Order of two Bloch levels at Γ in a square lattice with plane group p4gm

A particle in the infinite continuum has H = −∇² + V, with

V = −0.8 C₁ − 0.6 C₂
C₁ = sin 2x sin y − sin x sin 2y
C₂ = cos 4x + cos 4y

Lengths are in units of a/2π and energies of (2πħ/a)²/2m, for a square of side a. Reciprocal vectors G = (h, j) have integer entries, and |G|² = h² + j².

At Bloch vector k = (0, 0), sector A is even under (x, y) → (−y + π, −x + π), and odd under (−x + π, y + π). Sector B is odd under (−x + π, y + π) and (−y + π, −x + π). Bound their lowest levels, E_A and E_B, and Δ = E_B − E_A.

Bounds are rounded outwards (lower ones down, upper ones up). Percentages, and bounds on Δ for this V, come from the printed numbers.

Term by term V ≥ −(0.8×2 + 0.6×2) = −2.8, and subdividing the cell proves V ≥ v = −1.46.

Sector A has symmetrized waves of kinetic energy 1, 2, 5, …, of which ten are needed.

function | kinetic energy t | mean square
f₁ = cos x − cos y | 1 | 1
f₂ = sin x sin y | 2 | 1/4
f₃ = cos 2x cos y − cos x cos 2y | 5 | 1/2
f₄ = sin 2x sin 2y | 8 | 1/4
f₅ = cos 3x − cos 3y | 9 | 1
f₆ = sin 3x sin y + sin x sin 3y | 10 | 1/2
f₇ = cos 3x cos 2y − cos 2x cos 3y | 13 | 1/2
f₈ = cos 4x cos y − cos x cos 4y | 17 | 1/2
f₉ = cos 5x − cos 5y | 25 | 1
f₁₀ = sin 5x sin y + sin x sin 5y | 26 | 1/2

C₁f₁ = f₂ − f₄ + (1/2) f₆
C₂f₁ = (1/2) f₅ − f₈ + (1/2) f₉
Vf₁ = −0.8 f₂ + 0.8 f₄ − 0.3 f₅ − 0.4 f₆ + 0.6 f₈ − 0.3 f₉
C₁f₂ = (1/4) f₁ + (1/4) f₃ − (1/4) f₅ + (1/4) f₇
C₂f₂ = −(1/2) f₆ + (1/2) f₁₀
Vf₂ = −0.2 f₁ − 0.2 f₃ + 0.2 f₅ + 0.3 f₆ − 0.2 f₇ − 0.3 f₁₀

So f₁ has energy θ = 1, and squared couplings (after normalization) w₂ = 0.8²/4 = 0.16, w₄ = 0.8²/4 = 0.16, w₅ = 0.3² = 0.09, w₆ = 0.4²/2 = 0.08, w₈ = 0.6²/2 = 0.18 and w₉ = 0.3² = 0.09. Orthogonal to f₁ and f₂, H ≥ t + v ≥ 5 − 1.46 = 3.54. So E = 0.809 is a lower bound if the Schur complement of H − E on f₁ and f₂ is nonnegative. Each other function lowers that by at most the product of its couplings over t + v − E, which leaves [[a, b], [b, c]], with
a = 0.191 − 0.16/5.731 − 0.09/6.731 − 0.08/7.731 − 0.18/14.731 − 0.09/22.731 ≥ 0.1231
c = 0.29775 − 0.02/2.731 − 0.04/6.731 − 0.045/7.731 − 0.02/10.731 − 0.045/23.731 ≥ 0.2749
|b| = |−0.2 + 0.06/6.731 + 0.06/7.731| ≤ 0.1834
As a > 0 and ac ≥ b², E_A ≥ 0.809. From above, f₁ + u f₂ has energy (1 − 0.4 u + 0.5 u²)/(1 + 0.25 u²), and u = 0.7 gives E_A ≤ 0.860.

Sector B starts at t = 1, 5, 9, …, of which nine are needed.

function | t | mean square
g₁ = cos x + cos y | 1 | 1
g₂ = cos 3x + cos 3y | 9 | 1
g₃ = sin 3x sin y − sin x sin 3y | 10 | 1/2
g₄ = cos 4x cos y + cos x cos 4y | 17 | 1/2
g₅ = sin 4x sin 2y − sin 2x sin 4y | 20 | 1/2
g₆ = cos 5x + cos 5y | 25 | 1
g₇ = cos 4x cos 3y + cos 3x cos 4y | 25 | 1/2
g₈ = sin 5x sin y − sin x sin 5y | 26 | 1/2
g₉ = cos 7x + cos 7y | 49 | 1

C₁g₁ = (1/2) g₃
C₂g₁ = (1/2) g₂ + g₄ + (1/2) g₆
Vg₁ = −0.3 g₂ − 0.4 g₃ − 0.6 g₄ − 0.3 g₆
C₁g₂ = −(1/2) g₅ + (1/2) g₈
C₂g₂ = (1/2) g₁ + g₇ + (1/2) g₉
Vg₂ = −0.3 g₁ + 0.4 g₅ − 0.6 g₇ − 0.4 g₈ − 0.3 g₉

Here θ = 1, and w₂ = 0.3² = 0.09, w₃ = 0.4²/2 = 0.08, w₄ = 0.6²/2 = 0.18 and w₆ = 0.3² = 0.09. Keeping g₁ and g₂, with E = 0.9618 below 5 − 1.46:
a = 0.0382 − 0.08/7.5782 − 0.18/14.5782 − 0.09/22.5782 ≥ 0.01131
c = 8.0382 − 0.08/17.5782 − 0.18/22.5782 − 0.08/23.5782 − 0.09/46.5782 ≥ 8.02035
b = −0.3
As a > 0 and ac ≥ b², E_B ≥ 0.9618. From above, g₁ + u g₂ has energy (1 − 0.6 u + 9 u²)/(1 + u²), and u = 0.037 gives E_B ≤ 0.9888.

So far 0.1018 ≤ Δ ≤ 0.1798, which already puts A lower. Now let P project on a sector's n functions of least kinetic energy, listed above or not. Ritz's upper bound ignores the rest. Schur's lower bound keeps the couplings to them, but lowers V to −1.46 among them. Aronszajn's lowers W = V + 1.46 ≥ 0 to WP(PWP)⁻¹PW, and also bounds the second level, which Temple's inequality needs.

sector | n | Ritz (upper) | Schur | Aronszajn | Temple | (upper − best lower)/splitting | time
A | 1 | 1.00 | 0.29 | 0.38 | −2.89 | 432% | 3 ms
A | 3 | 0.858 | 0.810 | 0.812 | 0.473 | 32% | 3 ms
A | 7 | 0.835 | 0.820 | 0.820 | 0.628 | 10% | 3 ms
A | 16 | 0.821211 | 0.821181 | 0.821181 | 0.820280 | 0.021% | 4 ms
A | 36 | 0.82118272 | 0.82118271 | 0.82118271 | 0.82118262 | 7.0×10⁻⁶% | 5 ms
B | 1 | 1.000 | 0.959 | 0.960 | 0.826 | 28% | 3 ms
B | 3 | 0.989 | 0.961 | 0.962 | 0.892 | 19% | 2 ms
B | 7 | 0.9684 | 0.9645 | 0.9645 | 0.9451 | 2.7% | 3 ms
B | 16 | 0.9647844 | 0.9647769 | 0.9647769 | 0.9646844 | 0.0052% | 4 ms
B | 36 | 0.96477718 | 0.96477717 | 0.96477717 | 0.96477716 | 7.0×10⁻⁶% | 6 ms

Hence 0.14359445 ≤ Δ ≤ 0.14359447, and A is lower. Among all the levels at this k (uncertified), E_A is band 2 and E_B is band 5.

First-order perturbation theory gives Δ = 0, missing the splitting. Second order gives 1 − 0.16/1 − 0.16/7 − 0.09/8 − 0.08/9 − 0.18/16 − 0.09/24 ≈ 0.782004 for A, which is provably too low, by about 27% of |Δ|. For B it gives 1 − 0.09/8 − 0.08/9 − 0.18/16 − 0.09/24 ≈ 0.964861, which is provably too high, by about 0.058% of |Δ|.

With λV in place of V, the two unrounded second-order sums predict Δ ≈ 0.18286 λ².

λ | predicted | certified Δ
−1 | 0.183 | [0.187, 0.188]
0.25 | 0.0114 | [0.0109, 0.0110]
0.5 | 0.0457 | [0.0412, 0.0413]
1 | 0.183 | [0.143, 0.144]
2 | 0.731 | [0.431, 0.432]
4 | 2.93 | [1.06, 1.07]